Three proposed lower bounds for BH⁵⁺ at R = 0.36

In atomic units and in the continuum, h = −∇²/2 − 5/r₁ − 1/r₂, with the centres fixed 0.36 apart. E is its lowest level.
Test these claims.
(a) The first atom has at least −25/2, and by Newton's theorem its cloud feels at most 1/0.36 from the other centre, so E ≥ −25/2 − 1/0.36.
(b) Give the centres 3/4 and 1/4 of the kinetic energy: E ≥ −(25/2)/(3/4) − (1/2)/(1/4).
(c) The 1s orbital of the first centre is that atom's exact ground state, so perturbing it to first order gives E ≥ −25/2 − 1·(1 − 2.8·e^(−3.6))/0.36.

Final and intermediate bounds are rounded outwards (lower ones down, upper ones up) unless marked otherwise, with their coefficients and those of P rounded in the safe direction. Gaps come from the printed bounds.

1. A bound that holds. Put ξ = (r₁ + r₂)/0.36, η = (r₂ − r₁)/0.36, x = (1 − η)/2 and ψ = (ξ + c)^σ·e^(βη − pξ)P(x), with σ = 2.16/(2p) − 1. Then hψ/ψ + 2p²/0.36² = (GP/P − f)/(2r₁r₂), where y = 1/(ξ + c),
f = σ[2pc + σ + 1 − 2(p(c² − 1) + cσ)y + (σ − 1)(c² − 1)y²] and GP = x(1 − x)(4(p² − β²)P + 4βP′ − P″) + (1 − 2x)((2β − 1.44)P − P′).
By Barta's inequality, P > 0 and GP ≥ P·max f prove that h is at least −2p²/R², with R the distance between the centres. P comes from the power series, and a polynomial is nonnegative on [0, 1] if its coefficients' running sums are.
At p = 1, σ = 2.16/2 − 1 = 0.08, and c = 0.97 gives f ≤ 0.2416 − 0.0029y + 0.0044y² ≤ 0.2416 for 0 < y ≤ 1/1.97.
With β = 0.6, P = 1 − 0.49x + 0.28x² has GP − 0.2416P = 0.0084 − 0.000016x + 0.015552x² + 0.7616x³ − 0.7168x⁴, with running sums 0.0084, 0.008384, 0.023936, 0.785536, 0.068736.
So E ≥ −2·1²/0.36² = −1250/81 ≥ −15.433.

2. A trial state. Take e^(−0.96ξ)Y with Y = 1 + 0.8η + 0.4η². The volume element is (ξ² − η²)dξ dη. So for charges Z₁ and Z₂ and a decay rate w in ξ, ⟨h⟩ = 2⟨w²(ξ² − 1) + (1 − η²)Y′²/Y² − R(Z₁ + Z₂)ξ − R(Z₁ − Z₂)η⟩/(R²⟨ξ² − η²⟩), with separate averages over ξ and η. The weight e^(−1.92ξ) on ξ > 1 gives ⟨ξ⟩ = 73/48 and ⟨ξ²⟩ = 2977/1152. Also
Y² = 1 + 1.6η + 1.44η² + 0.64η³ + 0.16η⁴ and (1 − η²)Y′² = 0.64 + 1.28η − 1.28η³ − 0.64η⁴.
The weight Y² has mean 1.512 on |η| < 1, and gives ⟨η⟩ = 248/567, ⟨η²⟩ = 1691/3969 and ⟨(1 − η²)Y′²/Y²⟩ = 64/189. So
⟨h⟩ ≈ 2(0.96²·1.5842 + 0.338624 − 2.16·1.52083 − 1.44·0.437390)/(0.36²(2.58420 − 0.426052)), and ⟨h⟩ ≤ −15.132.

3. The claims.
(a) comes to about −15.278, which the bounds here don't decide. The argument fails. Newton's theorem needs a spherical cloud, and the electron can move towards the other centre.
(b) comes to −18.667 (rounded down), and is sound. The best share for the first is 5/6, which gives −18.
(c) comes to −15.066 (rounded down), and is false: the trial state lies at least 0.066 below it. E is concave in the second charge, so its tangent is an upper bound.

Result: −15.433 ≤ E ≤ −15.132. Relative to the trial state's total binding, 15.132, the gaps are 2.0% (local energy) and 23.4% (claim (b)).